Building the Kantorovich potential of five atoms on 13 sites of a simple cubic lattice

A finite lattice model has five atoms, at most one per site. The sites are A (1,0,0), B (0,1,0), C (1,1,0), D (2,1,0), E (1,2,0), F (2,2,0), G (0,1,1), H (1,1,1), J (2,1,1), K (0,2,1), L (1,2,1), M (2,2,1), P (1,2,2). The soft-core pair energy 100/(1 + r⁶/64) is rounded to w = 98, 89, 70, 50, 34, 23, 11 at squared distances r² = 1, 2, 3, 4, 5, 6, 8. The mean occupations are ρ = A 0.1, B 0.4, C 0.3, D 0.2, E 0.5, F 0.3, G 0.5, H 0.3, J 0.2, K 0.8, L 0.5, M 0.3, P 0.6. A plan is a mixture of configurations (lists of occupied sites) with these means, and V is the least mean repulsion of any plan. No quantum state with these occupations has less.

The pair energies are
   B  C  D  E  F  G  H  J  K  L  M  P
A 89 98 89 50 34 70 89 70 23 34 23 11
B    98 50 89 34 98 89 34 89 70 23 23
C       98 98 89 89 98 89 70 89 70 34
D          89 98 34 89 98 23 70 89 23
E             98 70 89 70 89 98 89 50
F                23 70 89 34 89 98 34
G                   98 50 98 89 34 70
H                      98 89 98 89 89
J                         34 89 98 70
K                            98 50 89
L                               98 98
M                                  89

Given any potential u on the sites, call a configuration's repulsion minus its sum of u its net energy. If c is the lowest of the 1287 net energies, averaging gives V ≥ c + Σ u_i ρ_i. Start from the Hartree potential Σ_{j≠i} w_ij ρ_j, rounded: u = A 243, B 312, C 378, D 289, E 370, F 284, G 336, H 426, J 326, K 318, L 406, M 330, P 283. The lowest are AHKLM, BFGHM, with c = 691 − 243 − 426 − 318 − 406 − 330 = −1032, so V ≥ −1032 + 1677.7 = 645.7.

If every lowest configuration has at most k atoms in a set S, but ρ(S) > k, raising u on S by δ gains δ(ρ(S) − k), until a fuller configuration ties. Each step scans many sets for an S with a large gain. It lists the configurations that are lowest, then one that ties with them soonest and its present net energy.
1. S = KP has ρ = 1.4 but gets at most 1 from AHKLM, BFGHM. ACKMP has 2 there, at 557 − 243 − 378 − 318 − 330 − 283 = −995, so δ = 37. Now u = (243, 312, 378, 289, 370, 284, 336, 426, 326, 355, 406, 330, 320), c = −1069, V ≥ 660.5.
2. S = BEGKL has ρ = 2.7 but gets at most 2 from ACKMP, AHKLM, BDJKP. AEKLP has 3 there, at 640 − 243 − 370 − 355 − 406 − 320 = −1054, so δ = 15. Now u = (243, 327, 378, 289, 385, 284, 351, 426, 326, 370, 421, 330, 320), c = −1099, V ≥ 671.
3. S = BCEFGHKL has ρ = 3.6 but gets at most 3 from AEKLP, AHKLM, BDJKP. CEHLP has 4 there, at 841 − 378 − 385 − 426 − 421 − 320 = −1089, so δ = 10. Now u = (243, 337, 388, 289, 395, 294, 361, 436, 326, 380, 431, 330, 320), c = −1129, V ≥ 677.
4. S = CDEFGJKL has ρ = 3.3 but gets at most 3 from AEKLP, AHKLM, CEHLP. AEJKL has 4 there, at 655 − 243 − 395 − 326 − 380 − 431 = −1120, so δ = 9. Now u = (243, 337, 397, 298, 404, 303, 370, 436, 335, 389, 440, 330, 320), c = −1156, V ≥ 679.7.
5. S = BCEFGK has ρ = 2.8 but gets 2 from AEJKL, AEKLP, CEHLP. BCFKP has 4 there, at 594 − 337 − 397 − 303 − 389 − 320 = −1152, so δ = 4/2 = 2. Now u = (243, 339, 399, 298, 406, 305, 372, 436, 335, 391, 440, 330, 320), c = −1160, V ≥ 681.3.
6. S = BEFGHKLM has ρ = 3.6 but gets 3 from AEJKL, AEKLP, BCFKP, BFJKP, CEHLP, DFGKP. AEHKL has 4 there, at 757 − 243 − 406 − 436 − 391 − 440 = −1159, so δ = 1. Now u = (243, 340, 399, 298, 407, 306, 373, 437, 335, 392, 441, 331, 320), c = −1163, V ≥ 681.9.
7. S = BDEGHKLMP has ρ = 4.1 but gets at most 4 from AEHKL, AEJKL, AEKLP, AFGKL, AGKLM, BCFKP, BFGJK, BFJKP, BGJKM, CEHLP, DFGKP, EGJKL, FGHKL. BDKLP has 5 there, at 633 − 340 − 298 − 392 − 441 − 320 = −1158, so δ = 5. Now u = (243, 345, 399, 303, 412, 306, 378, 442, 335, 397, 446, 336, 325), c = −1183, V ≥ 682.4.
8. S = BCEFK has ρ = 2.3 but gets at most 2 from AEHKL, AEKLP, AGKLM, BDKLP, BGJKM, CEHLP, DFGKP, EGJKL, FGHKL. BFGKM has 3 there, at 581 − 345 − 306 − 378 − 397 − 336 = −1181, so δ = 2. Now u = (243, 347, 401, 303, 414, 308, 378, 442, 335, 399, 446, 336, 325), c = −1187, V ≥ 683.
9. S = CK has ρ = 1.1 but gets 1 from AEHKL, AEKLP, BDKLP, BFGKM, BGJKM, CEHLP, DFGKP, EGJKL, FGHKL. BCFKP has 2 there, at 594 − 347 − 401 − 308 − 399 − 325 = −1186, so δ = 1. Now u = (243, 347, 402, 303, 414, 308, 378, 442, 335, 400, 446, 336, 325), c = −1188, V ≥ 683.1.

The lowest configurations can now be mixed into ρ, and such a plan attains the bound:
probability | configuration | repulsion | sum of u
0.2 | BFGKM | 34 + 98 + 89 + 23 + 23 + 34 + 98 + 98 + 34 + 50 = 581 | 1769
0.2 | CEHLP | 98 + 98 + 89 + 34 + 89 + 98 + 50 + 98 + 89 + 98 = 841 | 2029
0.1 | AEKLP | 50 + 23 + 34 + 11 + 89 + 98 + 50 + 98 + 89 + 98 = 640 | 1828
0.1 | BDKLP | 50 + 89 + 70 + 23 + 23 + 70 + 23 + 98 + 89 + 98 = 633 | 1821
0.1 | BGJKM | 98 + 34 + 89 + 23 + 50 + 98 + 34 + 34 + 98 + 50 = 608 | 1796
0.1 | CEHKP | 98 + 98 + 70 + 34 + 89 + 89 + 50 + 89 + 89 + 89 = 795 | 1983
0.1 | DFGKP | 98 + 34 + 23 + 23 + 23 + 34 + 34 + 98 + 70 + 89 = 526 | 1714
0.1 | EGJKL | 70 + 70 + 89 + 98 + 50 + 98 + 89 + 34 + 89 + 98 = 785 | 1973
Hence V = 0.2·581 + 0.2·841 + 0.1·640 + 0.1·633 + 0.1·608 + 0.1·795 + 0.1·526 + 0.1·785 = 683.1, which is 155.87 below the mean field, Σ_{i<j} w_ij ρ_i ρ_j = 838.97. Relative to that 155.87, the gap was 24% initially, 7.8% after step 2, 1.2% after step 5, 0.45% after step 7 and 0.064% after step 8.